Where Temple's bound loses for ¹Σg⁺, ³Σu⁺ and ¹Σu⁺ in two electrons on two charges 5/4 at R = 1.5 bohr

Two electrons move in the continuum around fixed point charges: X(1) and X(2) are a distance R apart, where R = 1.5. In atomic units Ĥ = h₁ + h₂ + 1/r₁₂, with h = −∇²/2 − (5/4)/r_X(1) − (5/4)/r_X(2). Energies omit the Coulomb energy among the centres, (25/16)/1.5 ≈ 1.042. The point group is D∞h, of whose rotations about the z axis only multiples of 45° are used to sort the states. In each of the sectors ¹Σg⁺ (totally symmetric), ³Σu⁺ (transforming like z) and ¹Σu⁺, the levels are E₀ ≤ E₁ ≤ …, with each multiplet counted once. How is a trial function's residual spread over kinetic energy, and what does weighting it gain?

Bounds are rounded outwards (lower ones and ρ down, upper ones up), and gaps and percentages come from the printed numbers. Gaps, w and w·m are rounded up, and shares of ‖r‖² down.

Certified lower bounds on the levels of h include −1.7737 (1σg), −1.0288 (1σu), −0.5739 (2σg), −0.3980 (2σu), −0.3655 (3σg) and −0.2144 (3σu). Their sums bound the levels of Ĥ, as the repulsion is positive. Bazley's projection, 1/r₁₂ ≥ (Q r₁₂ Q)⁻¹ with Q spanned by the pairs of 37 orbitals, restores part of it:

sector | some low configurations without repulsion | Bazley's E₀ ≥ | Bazley's E₁ ≥
¹Σg⁺ | (1σg)² −3.5474, 1σg 2σg −2.3476, 1σg 3σg −2.1392 | −2.8217 | −2.0242
³Σu⁺ | 1σg 1σu −2.8025, 1σg 2σu −2.1717, 1σg 3σu −1.9881 | −2.3264 | −1.9445
¹Σu⁺ | 1σg 1σu −2.8025, 1σg 2σu −2.1717, 1σg 3σu −1.9881 | −2.1382 | −1.9287

For a normalized ψ of K symmetrized correlated Gaussians, λ = ⟨Ĥ⟩ is an upper bound and r = (Ĥ − λ)ψ is the residual. If λ < ρ ≤ E₁, then (Ĥ − E₀)(Ĥ − ρ) ≥ 0, which gives Temple's E₀ ≥ λ − ‖r‖²/(ρ − λ). Even with half its kinetic energy, h is certified to stay above −2.6. So with T the electrons' kinetic energy and any s > 0, Ĥ + c ≥ (T + s)/2 for c = 5.2 + s/2. Dividing the product by Ĥ + c discounts the residual's short wavelengths, and gives the weighted bound E₀ ≥ λ − μ(ρ + c)/(ρ − λ) for a certified μ ≥ 2⟨r|(T + s)⁻¹|r⟩. Both norms are rounded up far enough to cover the rounding of λ.

Both norms come from m(t) = ⟨r|exp(−tT)|r⟩, in which kinetic energies above about 1/t are damped: ‖r‖² = m(0), and μ must be at least 2∫exp(−st)m(t)dt over t > 0. That integrand is convex, so trapezoids overestimate it, and any μ ≥ Σ w·m will do. The weight w is exp(−st) times the lengths of the intervals beside t, with 2/s for the unbounded one. Each sector's first table has m for several bases, and that sum for the largest, all rounded up. Its second compares some smaller bases' gaps with their error, estimated by the height δ of their λ above the best one.

¹Σg⁺ has ρ = −2.025, s = 1 and c = 5.7:

t | m, K = 8 | m, K = 32 | m, K = 128 | w | w·m
0 | 0.576 | 0.108 | 0.0163 | 5.00×10⁻⁶ | 8.15×10⁻⁸
5×10⁻⁶ | not computed | not computed | 0.000957 | 2.00×10⁻⁵ | 1.92×10⁻⁸
2×10⁻⁵ | not computed | not computed | 0.000337 | 9.50×10⁻⁵ | 3.21×10⁻⁸
0.0001 | not computed | 0.0148 | 0.000107 | 0.000480 | 5.14×10⁻⁸
0.0005 | 0.244 | 0.00521 | 2.78×10⁻⁵ | 0.00190 | 5.29×10⁻⁸
0.002 | 0.114 | 0.00171 | 8.98×10⁻⁶ | 0.00949 | 8.53×10⁻⁸
0.01 | 0.0414 | 0.000493 | 2.40×10⁻⁶ | 0.0476 | 1.15×10⁻⁷
0.05 | 0.00918 | 0.000109 | 4.48×10⁻⁷ | 0.181 | 8.11×10⁻⁸
0.2 | 0.00173 | 1.95×10⁻⁵ | 6.06×10⁻⁸ | 0.778 | 4.72×10⁻⁸
1 | 0.000161 | 2.27×10⁻⁶ | 4.04×10⁻⁹ | 1.04 | 4.21×10⁻⁹

The sum is at most 5.70×10⁻⁷. With μ = 5.70×10⁻⁷ and λ = −2.79110478 the gap is 5.70×10⁻⁷·3.675/0.76610478 ≤ 0.00000274, against Temple's 0.0163/0.76610478 ≤ 0.0213. So E₀ ∈ [−2.79110752, −2.79110478].

K | λ | δ | ‖r‖² | μ | Temple gap/δ | weighted gap/δ
2 | −2.748 | 0.0431 | 1.59 | 0.0955 | 51 | 11
4 | −2.773 | 0.0181 | 1.04 | 0.0349 | 77 | 9.5
8 | −2.7881 | 0.00300 | 0.576 | 0.00698 | 252 | 11
16 | −2.79064 | 0.000465 | 0.287 | 0.00118 | 806 | 12
32 | −2.791067 | 3.78×10⁻⁵ | 0.108 | 0.000105 | 3730 | 13

³Σu⁺ has ρ = −1.945, s = 1 and c = 5.7:

t | m, K = 8 | m, K = 32 | m, K = 128 | w | w·m
0 | 0.614 | 0.137 | 0.0155 | 5.00×10⁻⁶ | 7.75×10⁻⁸
5×10⁻⁶ | not computed | not computed | 0.00104 | 2.00×10⁻⁵ | 2.08×10⁻⁸
2×10⁻⁵ | not computed | not computed | 0.000325 | 9.50×10⁻⁵ | 3.09×10⁻⁸
0.0001 | not computed | 0.0269 | 9.53×10⁻⁵ | 0.000480 | 4.58×10⁻⁸
0.0005 | not computed | 0.00757 | 3.57×10⁻⁵ | 0.00190 | 6.79×10⁻⁸
0.002 | 0.140 | 0.00217 | 1.48×10⁻⁵ | 0.00949 | 1.41×10⁻⁷
0.01 | 0.0424 | 0.000607 | 4.83×10⁻⁶ | 0.0476 | 2.30×10⁻⁷
0.05 | 0.0115 | 0.000132 | 1.06×10⁻⁶ | 0.181 | 1.92×10⁻⁷
0.2 | 0.00275 | 2.53×10⁻⁵ | 1.56×10⁻⁷ | 0.778 | 1.22×10⁻⁷
1 | 0.000247 | 3.47×10⁻⁶ | 1.39×10⁻⁸ | 1.04 | 1.45×10⁻⁸

The sum is at most 9.43×10⁻⁷. With μ = 9.43×10⁻⁷ and λ = −2.31930994 the gap is 9.43×10⁻⁷·3.755/0.37430994 ≤ 0.00000946, against Temple's 0.0155/0.37430994 ≤ 0.0415. So E₀ ∈ [−2.31931940, −2.31930994].

K | λ | δ | ‖r‖² | μ | Temple gap/δ | weighted gap/δ
1 | −2.139 | 0.180 | 1.73 | 0.290 | 50 | 31
2 | −2.261 | 0.0583 | 1.55 | 0.107 | 84 | 22
4 | −2.297 | 0.0223 | 1.06 | 0.0405 | 135 | 19
8 | −2.3151 | 0.00421 | 0.614 | 0.00910 | 394 | 22

¹Σu⁺ has ρ = −1.929, s = 1 and c = 5.7:

t | m, K = 16 | m, K = 64 | m, K = 256 | w | w·m
0 | 0.400 | 0.0617 | 0.0140 | 1.00×10⁻⁶ | 1.40×10⁻⁸
1×10⁻⁶ | not computed | not computed | 0.00421 | 5.00×10⁻⁶ | 2.11×10⁻⁸
5×10⁻⁶ | not computed | not computed | 0.00117 | 1.90×10⁻⁵ | 2.23×10⁻⁸
2×10⁻⁵ | not computed | 0.0178 | 0.000242 | 9.50×10⁻⁵ | 2.30×10⁻⁸
0.0001 | not computed | 0.00549 | 5.43×10⁻⁵ | 0.000480 | 2.61×10⁻⁸
0.0005 | 0.171 | 0.00161 | 1.30×10⁻⁵ | 0.00190 | 2.47×10⁻⁸
0.002 | 0.0749 | 0.000522 | 4.51×10⁻⁶ | 0.00949 | 4.28×10⁻⁸
0.01 | 0.0178 | 0.000157 | 1.42×10⁻⁶ | 0.0476 | 6.76×10⁻⁸
0.05 | 0.00492 | 3.67×10⁻⁵ | 3.54×10⁻⁷ | 0.181 | 6.41×10⁻⁸
0.2 | 0.00115 | 6.73×10⁻⁶ | 6.43×10⁻⁸ | 0.778 | 5.01×10⁻⁸
1 | 9.40×10⁻⁵ | 7.64×10⁻⁷ | 4.33×10⁻⁹ | 1.04 | 4.51×10⁻⁹

The sum is at most 3.61×10⁻⁷. With μ = 3.61×10⁻⁷ and λ = −2.11367415 the gap is 3.61×10⁻⁷·3.771/0.18467415 ≤ 0.00000738, against Temple's 0.0140/0.18467415 ≤ 0.0759. So E₀ ∈ [−2.11368153, −2.11367415].

K | λ | δ | ‖r‖² | μ | Temple gap/δ | weighted gap/δ
1 | −1.940 | 0.174 | 1.24 | 0.266 | 648 | 524
2 | −2.017 | 0.0967 | 1.23 | 0.147 | 145 | 65
4 | −2.079 | 0.0347 | 1.15 | 0.0714 | 221 | 52
16 | −2.1117 | 0.00197 | 0.400 | 0.00397 | 1111 | 42
32 | −2.11351 | 0.000164 | 0.173 | 0.000381 | 5717 | 47

At most 2.72 m(t) of ‖r‖² can lie at kinetic energies T < 1/t, so the rest lies higher. That share is shown for the largest basis, using a lower bound on its ‖r‖². The table also gives the factors by which the error and the two norms fall as K grows, and the enclosure's width relative to the ionization energy (the ion's ground energy, from a separate trial function, less this level's upper bound: −1.774 + 2.791 = 1.017 for ¹Σg⁺, −1.774 + 2.319 = 0.545 for ³Σu⁺, −1.774 + 2.113 = 0.339 for ¹Σu⁺).

sector | share of ‖r‖² | K | δ falls by | μ by | ‖r‖² by | width | seconds for the largest basis
¹Σg⁺ | 1 − 2.72·0.000957/0.0162 ≥ 83% at T > 200000 | 8 → 32 | 79 | 66 | 5.3 | 0.00027% | 20
³Σu⁺ | 1 − 2.72·0.00104/0.0154 ≥ 81% at T > 200000 | 2 → 8 | 14 | 12 | 2.5 | 0.0017% | 19
¹Σu⁺ | 1 − 2.72·0.00117/0.0137 ≥ 76% at T > 200000 | 4 → 32 | 212 | 187 | 6.6 | 0.0022% | 66